Pairing of 21 active electrons in levels of a periodic 4×6 tight-binding lattice: quasi-spin bounds

Above three frozen levels, the model keeps three levels at ε = 0, 1, 2 (in model units), with room for 6, 2, 6 time-reversed pairs. Of the 21 electrons, one in level 2 stays unpaired (seniority 1), and its fixed energy 1 is left out. With p_j pairs in level j, and S₊ = Σ S_j₊ creating a pair in any state,
H = 2 p₂ + 4 p₃ − G S₊S₋, G = 0.8.
Bound the lowest energy E in this sector.

Bounds are rounded outwards (lower ones down, upper ones up), and the terms that go into them to the safe side. Gaps come from the printed numbers, unless stated otherwise.

Blocking leaves Ω = 6, 1, 6 places for 10 pairs. The levels are quasi-spins 3, 1/2, 3, with S_j₊S_j₋ = p_j(Ω_j − p_j + 1). The Fermi sea p = (6, 1, 3) gives E ≤ 14 − 0.8·(6·1 + 1·1 + 3·4) = −1.2. The total quasi-spin is ≤ 13/2, so its Casimir gives S₊S₋ ≤ 10·4 = 40 and E ≥ 14 − 0.8·40 = −18. The state φ that attains 40 fills each level to 10/13, and has energy (10/13)·26 − 32 ≤ −12.00.

Pair vibrations (RPA). Close the lowest two levels, with seven pairs and energy 2. Let b = S_j₋/√Ω_j above and S_j₊/√Ω_j below. Then b†b is at most the number of excitations and [b, b†] ≤ 1, so Bogoliubov's sum of squares for true bosons, if stable, still bounds H from below. Give the bosons the coupling 0.073, and bound the other 0.727 of G by the Casimir. The modes solve
6/z + 1/(z − 2) + 6/(4 − z) = 1/0.073.
At z = 3.468 the left side is at most 1.731 + 0.682 + 11.279 < 1/0.073, so this chemical potential is stable, and the roots below that are ≤ 0.475 and 2.131. Their shifts from the closed levels give the zero-point energy, and the three extra pairs count at the chemical potential, so E ≥ 2 + 3·3.468 − (0.475 − 0) − (2.131 − 2) − 0.727·40 ≥ −17.29.

Cauchy–Schwarz. Here the hole ordering S₊S₋ = S₋S₊ + 7 does better. With weights w = 0.41, 0.095, 0.495 of sum 1, S₋S₊ ≤ Σ S_j₋S_j₊/w_j, so H ≥ Σ f_j(p_j) − 5.6 with convex f_j:
f₁ = −(0.8/0.41)(p + 1)(6 − p), increments −7.80, −3.90, 0, 3.90, 7.80, 11.71
f₂ = 2 p − (0.8/0.095)(p + 1)(1 − p), increments 10.42
f₃ = 4 p − (0.8/0.495)(p + 1)(6 − p), increments −2.46, 0.77, 4.00, 7.23, 10.46, 13.70
The 10 smallest increments end at 10.42 (next: 10.46) and give p = (5, 1, 4), so E ≥ −11.708 + 2 − 0.162 − 5.6 ≥ −15.47.

Barta. No off-diagonal element of H is positive, so E is at least the least local energy Hψ/ψ of any ψ > 0. With the amplitude Π x_j^p_j on each placement of the 10 pairs, Hψ/ψ = Σ 2ε_j p_j − G[10 + (Σ p_j/x_j)(Σ (Ω_j − p_j) x_j)]. For x = 1, 0.847, 0.686, the five lowest of the 7 fillings p and the highest are
(4, 0, 6): 24 − 0.8·(10 + 12.7464·2.847) ≥ −13.032
(3, 1, 6): 26 − 0.8·(10 + 12.927·3) ≥ −13.025
(6, 1, 3): 14 − 0.8·(10 + 11.5539·2.058) ≥ −13.023
(6, 0, 4): 16 − 0.8·(10 + 11.831·2.219) ≥ −13.003
(5, 0, 5): 20 − 0.8·(10 + 12.2887·2.533) ≥ −12.902
(5, 1, 4): 18 − 0.8·(10 + 12.0116·2.372) ≥ −12.794
So E ≥ −13.032.

Two-level pieces. Write H as a sum of two pieces, each with one step of the spectrum and a share of G, so that E is at least the sum of their minima. With q pairs above level k, a piece is tridiagonal in q, for two quasi-spins that Perron–Frobenius makes maximal.
k | piece | quasi-spins | q | lowest ≥
1 | 2 q − 0.392 S₊S₋ | 3, 7/2 | 4 to 7 | −5.3820
2 | 2 q − 0.408 S₊S₋ | 7/2, 3 | 3 to 6 | −7.5600
Piece 1 has diagonal (−0.624, 0.2, 2.592, 6.552) and off-diagonal −0.392·(√90, √120, √84). Shifted by 5.3820, its pivots are 4.76, 2.68, 1.08, 0.00011 > 0.
Piece 2 has diagonal (−1.752, −1.792, −0.2, 3.024) and off-diagonal −0.408·(√84, √120, √90). Shifted by 7.5600, its pivots are 5.81, 3.36, 1.42, 0.0012 > 0.
Summing both, E ≥ −12.942.

The projected BCS state (S₁₊ + 0.84 S₂₊ + 0.68 S₃₊)¹⁰|blocked⟩/10! has a squared norm of about 7.37, the t¹⁰ coefficient of (1 + t)⁶ (1 + 0.7056 t) (1 + 0.4624 t)⁶. It has ⟨p⟩ ≈ 5.04, 0.784, 4.17 and, from unrounded values, Σ 2ε_j⟨p_j⟩ ≤ 18.2608 and ⟨S₊S₋⟩ ≥ 38.92085, so E ≤ 18.2608 − 0.8·38.92085 ≤ −12.8758. Barta's least and greatest local energies Hψ/ψ for a converged ψ > 0 (7 components, 10 ms) give −12.8763 ≤ E ≤ −12.8762, with ⟨p⟩ ≈ 5.04, 0.782, 4.18. That upper bound is a gain of 11.6762 on the sea, of which this projected state misses 0.0034%.

The column G = 0.8 gives the gap from each lower bound above to −12.8762, as a share of that gain. The other two use their own gains, and retuned, unrounded bounds.
method | G = 0.2 | G = 0.8 | G = 3.2 | time
Casimir | 273% | 44% | 9.4% | <1 ms
bosons | 124% | 38% | 8.2% | 50 ms
Cauchy–Schwarz | 8.7% | 22% | 16% | 60 ms
Barta | 16% | 1.3% | 0.067% | 10 ms
two-level pieces | 12% | 0.56% | 0.028% | 7 ms